Blume–Emery–Griffiths model on the square bilayer, with J₁, J₁′, J₂, J₂′, K₁ and D

The infinite square bilayer consists of the integer points (x, y, z) with z = 0 or 1, with metric R² = x² + y² + z². Each site has a spin S = 0 or ±1, and H = Σ J SᵢSⱼ + Σ K Sᵢ²Sⱼ² + Σ D Sᵢ², counting each pair once, with couplings labelled by symmetry class.

class | R² | example | pairs per site
1 | 1 | (0,0,0) to (1,0,0), Δz = 0 | 2
1′ | 1 | (0,0,0) to (0,0,1), Δz = ±1 | 1/2
2 | 2 | (0,0,0) to (1,0,1), Δz = ±1 | 2
2′ | 2 | (0,0,0) to (1,1,0), Δz = 0 | 2

Bound the ground-state energy per site, E₀, for (J₁, J₁′, J₂, J₂′, K₁, D) = (8, −5, 4, 8, −2, 1), (4, 4, −2, 2, 1, 4), (3, 1, 1, 1, 1, −1) and (3, −2, 1, 1, 3, 1).

With spatial averages Q = ⟨S²⟩, C = ⟨SᵢSⱼ⟩ and X = ⟨Sᵢ²Sⱼ²⟩, the energy per site is E = 2J₁C₁ + (1/2)J₁′C₁′ + 2J₂C₂ + 2J₂′C₂′ + 2K₁X₁ + DQ. An inequality that holds in every state of a small cluster can be averaged over all the cluster's symmetry images. That makes it a linear constraint on these moments in any configuration, periodic or not. Below, a, b, c, … are the values on a cluster's sites, in order, and brackets give the classes of their pairs. Each step adds a constraint that the last optimum violates, and minimizes E again. The steps were picked from a wider search, with the final certificate known.

For (8, −5, 4, 8, −2, 1), E = Q + 16C₁ − (5/2)C₁′ + 8C₂ + 16C₂′ − 4X₁. Term by term, E ≥ −93/2 at the moments (Q, C₁, C₁′, C₂, C₂′, X₁) = (0, −1, 1, −1, −1, 1).
On the pair a (0,0,0), b (0,0,1) [in class 1′], the integer N = a−b has ⟨N⟩ = 0 and ⟨N²⟩ = 2Q − 2C₁′, so N(N−1) ≥ 0 gives L₁ = Q − C₁′ ≥ 0. It was −1 at the last optimum; now linear programming gives E ≥ −91/2 at (1, −1, 1, −1, −1, 1).
On the right triangle a (0,0,0), b (1,0,0), c (0,1,0) [ab, ac in class 1; bc in 2′], 2a² + b² + c² + 2ab + 2ac + 2bc − a²b² − a²c² ≥ 0 in all 3³ states, so L₂ = 2Q + 2C₁ + C₂′ − X₁ ≥ 0. It was −2; now E ≥ −67/2 at (1, −1/2, 1, −1, −1, 0).
On (0,0,0), (1,0,0) [in class 1], −a² − b² + a²b² ≥ −1 in all 3² states, so L₃ = 1 − 2Q + X₁ ≥ 0. It was −1; now E ≥ −59/2 at (1, 0, 1, −1, −1, 1).
On (1,0,0), (0,1,0), (0,0,1) [ac, bc in 2; ab in 2′], a² + b² + 2ab + ac + bc ≥ 0 in all 3³ states, so L₄ = Q + C₂ + C₂′ ≥ 0. It was −1; now E ≥ −43/2 at (1, −1/2, 1, −1, 0, 1).
The certificate is E + 43/2 = 8L₂ + 4L₃ + 8L₄ + 15(1 − Q) + (5/2)(1 − C₁′), in which no term is negative. From above, a search of periodic cells suggests S = −1 where y ≡ 0 mod 2; otherwise S = +1 (4-site cell). Per cell SᵢSⱼ sums to 0 over 8, 2 over 2, 0 over 8 and −8 over 8 pairs, and the moments are (1, 0, 1, 0, −1, 1), so E₀ = −43/2.
Relative to the ordering energy (a uniformly random configuration’s energy minus this one’s), −10/9 + 43/2 = 367/18, the gap went 123%, 118%, 59%, 39%, 0, and dropping one constraint reopens it to 78% (L₂), 20% (L₃) or 39% (L₄). The simpler choice of S = 0 everywhere has moments (0, 0, 0, 0, 0, 0), so the certificate's nonzero terms are L₃ = 1, 1 − Q = 1 and 1 − C₁′ = 1, and it lies 4·1 + 15·1 + (5/2)·1 = 43/2 above the lower bound.

For (4, 4, −2, 2, 1, 4), E = 4Q + 8C₁ + 2C₁′ − 4C₂ + 4C₂′ + 2X₁. With L₁ to L₄, E ≥ −8 at (1/2, −1, −1, 1, 1, 0).
On (0,0,0), (1,0,1) [in class 2], (a−b)(a−b−1) ≥ 0 gives L₅ = Q − C₂ ≥ 0. It was −1/2; now E ≥ −6 at (1/2, −1, −1, 1/2, 1, 0).
On the sites of L₃, ab + a²b² ≥ 0 in all 3² states, so L₆ = C₁ + X₁ ≥ 0. It was −1, but (1/2, 0, −1, 1/2, −1, 0) still reaches −6.
On the sites of L₁, a² + b² + 2ab ≥ 0 in all 3² states, so L₇ = Q + C₁′ ≥ 0. It was −1/2; now E ≥ −5 at (1/2, 0, −1/2, 1/2, −1, 0).
On the sites of L₄, (2c−a−b)(2c−a−b−1) ≥ 0 gives L₈ = 3Q − 4C₂ + C₂′ ≥ 0. It was −3/2; now E ≥ −4 at (1, −1, −1, 1, 1, 1).
The certificate is E + 4 = 3L₂ + 3L₃ + 2L₆ + L₇ + L₈ + (1 + C₁′). Take S = −1 where x + y + z ≡ 0 mod 2; otherwise S = +1 (4-site cell). Per cell SᵢSⱼ sums to −8 over 8, −2 over 2, 8 over 8 and 8 over 8 pairs, which matches the optimum, so E₀ = −4.
Relative to the ordering energy, 32/9 + 4 = 68/9, the gap went 53%, 26%, 26%, 13%, 0, and dropping one constraint reopens it to 79% (L₂), 26% (L₃), 13% (L₆), 5.9% (L₇) or 13% (L₈). For general couplings the multipliers are (J₂ + 4J₂′)/2 on L₂, (3J₂ + 12J₂′ + 4K₁ − 4J₁)/2 on L₃, 2J₁ − J₂ − 4J₂′ on L₆, (7J₂ + 16J₂′ + 8K₁ + 2D − 8J₁)/2 on L₇, −J₂/2 on L₈ and (8J₁ + J₁′ − 7J₂ − 16J₂′ − 8K₁ − 2D)/2 on (1 + C₁′). Varying J₂′ alone, the proof holds for 15/8 ≤ J₂′ ≤ 17/8.

For (3, 1, 1, 1, 1, −1), E = −Q + 6C₁ + (1/2)C₁′ + 2C₂ + 2C₂′ + 2X₁. With L₁ to L₈, E ≥ −11/2 at (1, −1, −1, −1, 1, 1).
On (0,0,0), (1,0,0), (0,0,1) [ab in 1; ac in 1′; bc in 2], b² + c² + ab + ac + 2bc ≥ 0 in all 3³ states, so L₉ = 2Q + C₁ + C₁′ + 2C₂ ≥ 0. It was −2; now E ≥ −9/2 at (1, −1, 1, −1, 1, 1).
The certificate is E + 9/2 = 2L₂ + (5/2)L₃ + (3/2)L₆ + (1/2)L₉ + (1 − Q) + (1 + C₂). Take S = −1 where x + y ≡ 0 mod 2; otherwise S = +1 (4-site cell). Per cell SᵢSⱼ sums to −8 over 8, 2 over 2, −8 over 8 and 8 over 8 pairs, which matches the optimum, so E₀ = −9/2.
Relative to the ordering energy, 2/9 + 9/2 = 85/18, the gap went 21%, 0, and dropping one constraint reopens it to 64% (L₂), 18% (L₃), 5.3% (L₆) or 21% (L₉). For general couplings the multipliers are 2J₂′ on L₂, (J₁′ + 12J₂′ + 4K₁ − 4J₁)/2 on L₃, (4J₁ − J₁′ − 8J₂′)/2 on L₆, J₁′/2 on L₉, 4J₁ − 8J₂′ − 4K₁ − D on (1 − Q) and 2J₂ − J₁′ on (1 + C₂). Varying K₁ alone, the proof holds for −1/4 ≤ K₁ ≤ 5/4.

For (3, −2, 1, 1, 3, 1), E = Q + 6C₁ − C₁′ + 2C₂ + 2C₂′ + 6X₁. With L₁ to L₉, E ≥ −14/9 at (7/9, −5/9, 7/9, −8/9, 1/9, 5/9).
On the sites of L₅, a² + b² + 2ab ≥ 0 in all 3² states, so L₁₀ = Q + C₂ ≥ 0. It was −1/9; now E ≥ −3/2 at (3/4, −1/2, 3/4, −3/4, 0, 1/2).
On the sites of L₄, ab + ac + bc ≥ −1 in all 3³ states, so L₁₁ = 1 + 2C₂ + C₂′ ≥ 0. It was −1/2; now E ≥ −4/3 at (2/3, −1/3, 2/3, −1/3, −1/3, 1/3).
On the regular tetrahedron a (0,0,0), b (1,1,0), c (1,0,1), d (0,1,1), add these lines, whose means follow the arrows:
  a² + b² + c² + d² → 4Q
  2(ac + ad + bc + bd) → 8C₂
  2(ab + cd) → 4C₂′
Over 3⁴ states the least sum is 0, so L₁₂ = Q + 2C₂ + C₂′ ≥ 0. It was −1/3; now E ≥ −6/5 at (3/5, −1/5, 3/5, 0, −3/5, 1/5).
On the sites of L₂, b² + c² + ab + ac + 2bc ≥ 0 in all 3³ states, so L₁₃ = Q + C₁ + C₂′ ≥ 0. It was −1/5; now E ≥ −1 at (1/2, 0, 1/2, 0, −1/2, 0).
The certificate is E + 1 = L₁ + L₃ + 5L₆ + L₁₂ + L₁₃. Take S = −1 at (0,0,0), (0,0,1); S = +1 at (1,1,0), (1,1,1); otherwise S = 0, with periods (2,0,0), (0,2,0) (8-site cell). Per cell SᵢSⱼ sums to 0 over 16, 2 over 4, 0 over 16 and −8 over 16 pairs, which matches the optimum, so E₀ = −1.
Relative to the ordering energy, 10/3 + 1 = 13/3, the gap went 13%, 12%, 7.7%, 4.6%, 0, and dropping one constraint reopens it to 12% (L₁), 23% (L₃), 81% (L₆), 7.7% (L₁₂) or 4.6% (L₁₃). The simpler choice of S = 0 everywhere has moments (0, 0, 0, 0, 0, 0), so the certificate's nonzero term is L₃ = 1, and it lies 1 above the lower bound.

The searches whose results were kept took 0.08 s, with candidate clusters and inequalities already listed.